Consistent marginals for the spin-½ XYZ chain

Each site n ∈ ℤ has a spin Sₙ of length ½ (ħ = 1), and

H = Σₙ [−SˣₙSˣₙ₊₁ − 0.25 SʸₙSʸₙ₊₁ − 0.8 SᶻₙSᶻₙ₊₁].

Bound the ground-state energy per site, e, by requiring a cluster's density matrix to look translation invariant.

Gaps and percentages come from the printed, rounded numbers.

On S₁…S₄, sharing each term equally among its copies gives

K = −(1/3) (Sˣ₁Sˣ₂ + Sˣ₂Sˣ₃ + Sˣ₃Sˣ₄) − (1/12) (Sʸ₁Sʸ₂ + Sʸ₂Sʸ₃ + Sʸ₃Sʸ₄) − (4/15) (Sᶻ₁Sᶻ₂ + Sᶻ₂Sᶻ₃ + Sᶻ₃Sᶻ₄),

whose translates add up to H. The sectors of K begin at −0.3016 for even parity of the number of steps down from all spins up and −0.256 for odd. So e ≥ −0.3016 (bounds are verified and rounded outwards). Averaged over translations, the true state has the same reduced density matrix (marginal) on S₁S₂S₃ and S₂S₃S₄, and minimizing ⟨K⟩ under that condition raises the bound to −0.2915. To see what matters, each row below requires one more operator to have the same mean on all its copies in the cluster. Each was picked for its gain and simplicity, from up to 13 tried at that step.

operator | copies' means in the previous optimal density matrix | e ≥ | part of the full gain so far
SˣₙSˣₙ₊₁ | 0.231, 0.155, 0.231 | −0.2915 | 100%

The multipliers of these conditions add terms that cancel between translates. Rounded, they give the certificate

K′ = −0.25 Sˣ₁Sˣ₂ − 0.5 Sˣ₂Sˣ₃ − 0.25 Sˣ₃Sˣ₄ − 0.0625 Sʸ₁Sʸ₂ − 0.125 Sʸ₂Sʸ₃ − 0.0625 Sʸ₃Sʸ₄ − 0.2 Sᶻ₁Sᶻ₂ − 0.4 Sᶻ₂Sᶻ₃ − 0.2 Sᶻ₃Sᶻ₄.

The sectors of K′ begin at −0.2915 for even parity and −0.268 for odd. So e ≥ −0.2915.

On S₁…S₅, equal shares give −0.28316, and equal marginals on S₁…S₄ and S₂…S₅ give −0.27843.

operator | copies' means in the previous optimal density matrix | e ≥ | part of the full gain so far
SˣₙSˣₙ₊₁ | 0.223, 0.189, 0.189, 0.223 | −0.27904 | 87%
SᶻₙSᶻₙ₊₁ | 0.130, 0.114, 0.114, 0.130 | −0.27845 | 99.6%

Rounded, the multipliers of these conditions give

K″ = −0.2 Sˣ₁Sˣ₂ − 0.3 Sˣ₂Sˣ₃ − 0.3 Sˣ₃Sˣ₄ − 0.2 Sˣ₄Sˣ₅ − 0.1 Sʸ₁Sʸ₂ − 0.025 Sʸ₂Sʸ₃ − 0.025 Sʸ₃Sʸ₄ − 0.1 Sʸ₄Sʸ₅ − 0.2 Sᶻ₁Sᶻ₂ − 0.2 Sᶻ₂Sᶻ₃ − 0.2 Sᶻ₃Sᶻ₄ − 0.2 Sᶻ₄Sᶻ₅.

The sectors of K″ begin at −0.27875 for even parity and −0.27875 for odd. So e ≥ −0.27875. The last row's −0.27845 uses the multipliers before rounding, and the full −0.27843 uses all the conditions, in separate certificates.

Matrix-product states of bond dimension χ give e ≤ −0.2711 (χ = 2) and −0.2718 (χ = 4 to 32). The best product state found has −0.2500, so the correlation energy is about 0.0218. The table's three lower bounds impose no condition, equal means for the terms of H, and equal marginals. The gap from the third to −0.2718 is given relative to the correlation energy.

cluster | states | no condition | terms of H | marginals | gap | time
S₁S₂ | 4 | −0.3875 | −0.3875 | −0.3875 | 531% | 0.3 s
S₁S₂S₃ | 8 | −0.2915 | −0.2915 | −0.2915 | 90% | 0.02 s
S₁…S₄ | 16 | −0.3016 | −0.2915 | −0.2915 | 90% | 0.03 s
S₁…S₅ | 32 | −0.28316 | −0.27844 | −0.27843 | 30% | 0.03 s
S₁…S₆ | 64 | −0.287 | −0.27843 | −0.27843 | 30% | 0.06 s
S₁…S₇ | 128 | −0.2797 | −0.2746 | −0.2746 | 13% | 0.4 s

Hence −0.2746 ≤ e ≤ −0.2718. The lower bound comes from the marginals on S₁…S₇, by a separate certificate that is not printed. On S₁…S₇, operators outside H add nothing to the digits of −0.2746.

uncertified mean | optimum on 4 spins | on 7 | trial state
SˣₙSˣₙ₊₁ | 0.203 | 0.210 | 0.220
SʸₙSʸₙ₊₁ | −0.107 | −0.080 | −0.070
SᶻₙSᶻₙ₊₁ | 0.144 | 0.106 | 0.087

The optimum has entropy under 0.01 bits on S₁…S₄ but 1.00 on S₁S₂S₃, a drop that no translation-invariant state can have. On S₁…S₇ the drop is 0.26 bits.

With coefficient g on O = SᶻₙSᶻₙ₊₁, equal marginals within S₁…S₆ and freshly optimized trial states with χ ≤ 16 give:

g | e ≥ | e ≤ | product state | gap | ⟨O⟩ at the optimum | in the trial state
−0.4 | −0.25162 | −0.25148 | −0.25000 | 9.5% | 0.023 | 0.020
−0.8 | −0.27843 | −0.2718 | −0.2500 | 30% | 0.118 | 0.087
−1.2 | −0.344 | −0.333 | −0.300 | 33% | 0.197 | 0.212
−1.6 | −0.4292 | −0.4235 | −0.4000 | 24% | 0.226 | 0.233
−2.4 | −0.6175 | −0.6150 | −0.6000 | 17% | 0.241 | 0.243